Weighted clusters for the spin-1/2 Heisenberg model on an eight-coordinated trigonal net, J = (1, −0.5, 1)

Spins 1/2 sit on an infinite eight-coordinated trigonal net. Its 3D cell has three sites (A1 to A3), and A2(0,2,0) is A2 shifted by (0,2,0) cells. Each cell's twelve bonds form three symmetry classes:
class 1, J₁ = 1: A1–A2, A1–A2(0,2,0), A1–A3, A1–A3(2,0,0), A2–A3(2,0,1), A2–A3(0,−2,1) (making separate nets)
class 2, J₂ = −0.5: A1–A2(2,2,0), A1–A3(2,2,0), A2–A3(0,0,1) (making chains)
class 3, J₃ = 1: A1–A1(1,1,0), A2–A2(1,0,0), A3–A3(0,1,0) (making chains)
H = Σ J Sᵢ·Sⱼ counts each bond once, with ħ = 1. Bound the ground-state energy per site, e.

Bounds are rounded outwards (lower ones down, upper ones up). Unless stated otherwise, gaps and percentages come from the printed numbers.

Let c₁, c₂, c₃ be the means of ⟨S·S⟩ over each class. Then e = 2c₁ − 0.5 c₂ + c₃. Adding angular momenta shows −c₂ ≥ −1/4 on a bond and 4c₁ + 2c₃ ≥ −2 on a six-arm star (A1, A2, A3, A1(1,1,0), A1(−1,−1,0), A2(0,2,0), A3(2,0,0)). Multiplying by 0.5 and 0.5 and summing gives e ≥ −1.1250.

Any state bounds e from above. These repeat a unit along the given cell vectors, perhaps with commuting or disjoint gates on top, so that interval arithmetic can evaluate them on the infinite lattice.
optimized unit | repeated by | e ≤
twelve unentangled spins | (2,0,0) (1,0,−1) (0,2,0) | −0.5211
twelve spins with 48 commuting gates exp(−iθSᶻSᶻ), one a bond, in local axes | (2,0,0) (1,0,−1) (0,2,0) | −0.6886
one 12-site cluster | (2,0,0) (1,0,−1) (0,2,0) | −0.5866
one 12-site cluster joined by three 4-site gates | (2,0,0) (1,0,−1) (0,2,0) | −0.6306

For Anderson's cluster bound, spread one cell's total couplings, 6 for c₁, −1.5 for c₂ and 3 for c₃, over the matching terms in a cluster, to make an operator W. Averaged over its symmetry copies, ⟨W⟩ = 3e in the ground state, so e ≥ λ/3 for its lowest eigenvalue λ. The weights can be tuned, and other terms added with weights that cancel over equivalent places, since neither changes that average. These are five of 46 clusters tried with tuned weights, each the best trade-off of bound and simplicity in its size range, except V, picked as a weaker contrast:
I, a class-1 bond with four of its 14 neighbours: A1, A2, A1(−1,−1,0), A1(−2,−2,0), A3, A2(0,2,0)
II, A1 with six of its eight neighbours and one further site: A1, A1(−1,−1,0), A1(1,1,0), A1(−2,−2,0), A2, A3, A2(0,2,0), A3(2,0,0)
III, A1 with six of its eight neighbours and three further sites: A1, A1(−1,−1,0), A1(1,1,0), A1(−2,−2,0), A2, A3, A2(0,2,0), A3(2,0,0), A2(1,1,0), A3(1,1,0)
IV, A1 with its eight neighbours and four further sites: A1, A1(−1,−1,0), A1(1,1,0), A1(2,2,0), A2(2,2,0), A3(2,2,0), A2, A3, A1(−2,−2,0), A2(0,2,0), A3(2,0,0), A1(−2,0,0), A1(0,−2,0)
V, a class-3 bond with ten of its 14 neighbours and one further site: A1, A1(1,1,0), A1(−1,−1,0), A1(2,2,0), A2(2,2,0), A3(2,2,0), A2(1,1,0), A3(1,1,0), A2(3,3,0), A3(3,3,0), A1(3,3,0), A2(0,2,0), A3(2,0,0)

The table has certified lower bounds on e, with the number of free weights in brackets. The gap is from a row's best bound to the best trial state's energy, relative to that energy's magnitude, 0.6886.
cluster | sites | bonds by class | equal weights | tuned weights | added pair terms | added four-site terms | gap | seconds
I | 6 | 3+2+2 | −1.2278 | −1.0827 (4) | −1.0827 (5) | −1.0827 (11) | 57% | <0.1
II | 8 | 4+2+3 | −1.0996 | −1.0061 (3) | −0.9866 (4) | none free | 43% | 0.1
III | 10 | 6+4+3 | −1.1572 | −0.9891 (5) | −0.9819 (8) | −0.9739 (17) | 41% | 0.2
IV | 13 | 8+6+4 | −1.2120 | −0.9530 (8) | −0.8847 (21) | not run | 28% | 3
V | 13 | 8+6+4 | −1.1679 | −1.1480 (8) | −1.1238 (20) | not run | 63% | 1
On IV, tuned weights close 49% of the gap from −1.2120 and added pair terms 13%. The 10 sites of III beat the 13 of V by 0.1499.

Number the sites of IV from 1 to 13. Each row's terms share its weight evenly.
for | terms | equal weight | mean in a ground state of that W | tuned weight
c₁ | 1–7, 1–8 | 1.5 | −0.127 | 2.83
c₁ | 1–10, 1–11 | 1.5 | −0.404 | 2.47
c₁ | 4–5, 4–6 | 1.5 | −0.445 | 0.15
c₁ | 7–13, 8–12 | 1.5 | −0.724 | 0.55
c₂ | 1–5, 1–6 | −0.5 | −0.056 | −0.13
c₂ | 7–9, 8–9 | −0.5 | 0.017 | −0.54
c₂ | 10–12, 11–13 | −0.5 | −0.035 | −0.83
c₃ | 1–2 | 0.75 | −0.178 | 1.34
c₃ | 1–3 | 0.75 | −0.298 | 1.12
c₃ | 2–9 | 0.75 | −0.701 | 0.35
c₃ | 3–4 | 0.75 | −0.322 | 0.19
Equal weights let c₁ be −0.724 on 7–13 but −0.127 on the equivalent 1–7. Tuning gives these two terms the weights 0.28 and 1.4, and both means become −0.310 in a mixture of the tuned W's lowest states. For total Sᶻ = 1/2, 3/2, 5/2, 7/2, 9/2, W's lowest levels are −2.8590, −2.8590, −2.8586, −2.8427, −2.8054, and no other sector goes below the least of them. With these rounded weights, interval Cholesky factorization proves W ≥ −2.8590, so e ≥ −0.9530.

That optimum still tells apart operators that the lattice makes equivalent. Added terms equalize the sets (a), (b) and (c) in turn, each the best of up to four tried, using eight of the 13 further free weights.
set | added terms | mean just before its turn | weight
(a) | S·S on 1–12, 1–13 | 0.064 | −0.414
(a) | S·S on 5–7, 6–8 | 0.001 | −0.283
(a) | S·S on 7–10, 8–11 | 0.160 | 1.162
(a) | S·S on 9–12, 9–13 | −0.341 | −0.465
(b) | S·S on 1–4 | 0.153 | 0.002
(b) | S·S on 1–9 | 0.106 | −0.525
(b) | S·S on 2–3 | 0.225 | 0.745
(b) | S·S on 5–10, 6–11 | −0.141 | −0.222
(c) | S·S on 5–13, 6–12 | −0.140 | 0.057
(c) | S·S on 7–12, 8–13 | −0.294 | 0.028
(c) | S·S on 9–10, 9–11 | −0.323 | −0.085
The eleven earlier weights are now 2.988, 2.889, 0.004, 0.119, −0.651, −0.511, −0.338, 1.497, 1.497, 0.001, 0.005. With this rounding, W ≥ −2.6643, so e ≥ −0.8881, a gain of 0.0649. With unrounded weights, the three steps bring 50%, 46% and 4% of the gain. The table's −0.8847 comes from a separate certificate, with all 21 free weights tuned to seven decimals.

The best lower bound is the table's entry for IV with added pair terms, whose certificate isn't printed. So −0.8847 ≤ e ≤ −0.6886, which is 0.1675 to 0.3636 below the unentangled state's −0.5211. Diagonalizing 9 sites with periods (1,2,0) (1,−1,0) (0,0,1) gives an uncertified −0.7083.
uncertified mean | optimum of cluster IV | best trial state | difference × coefficient in e
c₁ | −0.3155 | −0.2689 | 0.0932
c₂ | −0.1324 | −0.1309 | −0.0008
c₃ | −0.3200 | −0.2163 | 0.1037
The last column adds up to 0.1961, which is cluster IV's gap.

Retuning cluster IV, without added terms, at other values of J₃ gives these bounds, beside its uncertified means:
J₃ | e ≥ | c₁ | c₂ | c₃
0.25 | −0.7599 | −0.33 | 0.09 | −0.19
0.5 | −0.8148 | −0.33 | 0.08 | −0.24
0.75 | −0.8800 | −0.32 | 0.07 | −0.28
1.25 | −1.0324 | −0.30 | 0.04 | −0.33
1.5 | −1.1170 | −0.29 | 0.03 | −0.35
2 | −1.2997 | −0.27 | −0.002 | −0.38
Used as a trial state at another J₃, the original ground state has energy e + (c₃)(J₃ − 1), which can't be below that row's bound. Since e ≤ −0.6886, J₃ = 2 gives c₃ ≥ (−1.2997 + 0.6886)/1 ≥ −0.612 and J₃ = 0.25 gives c₃ ≤ (−0.7599 + 0.6886)/(−0.75) ≤ 0.096.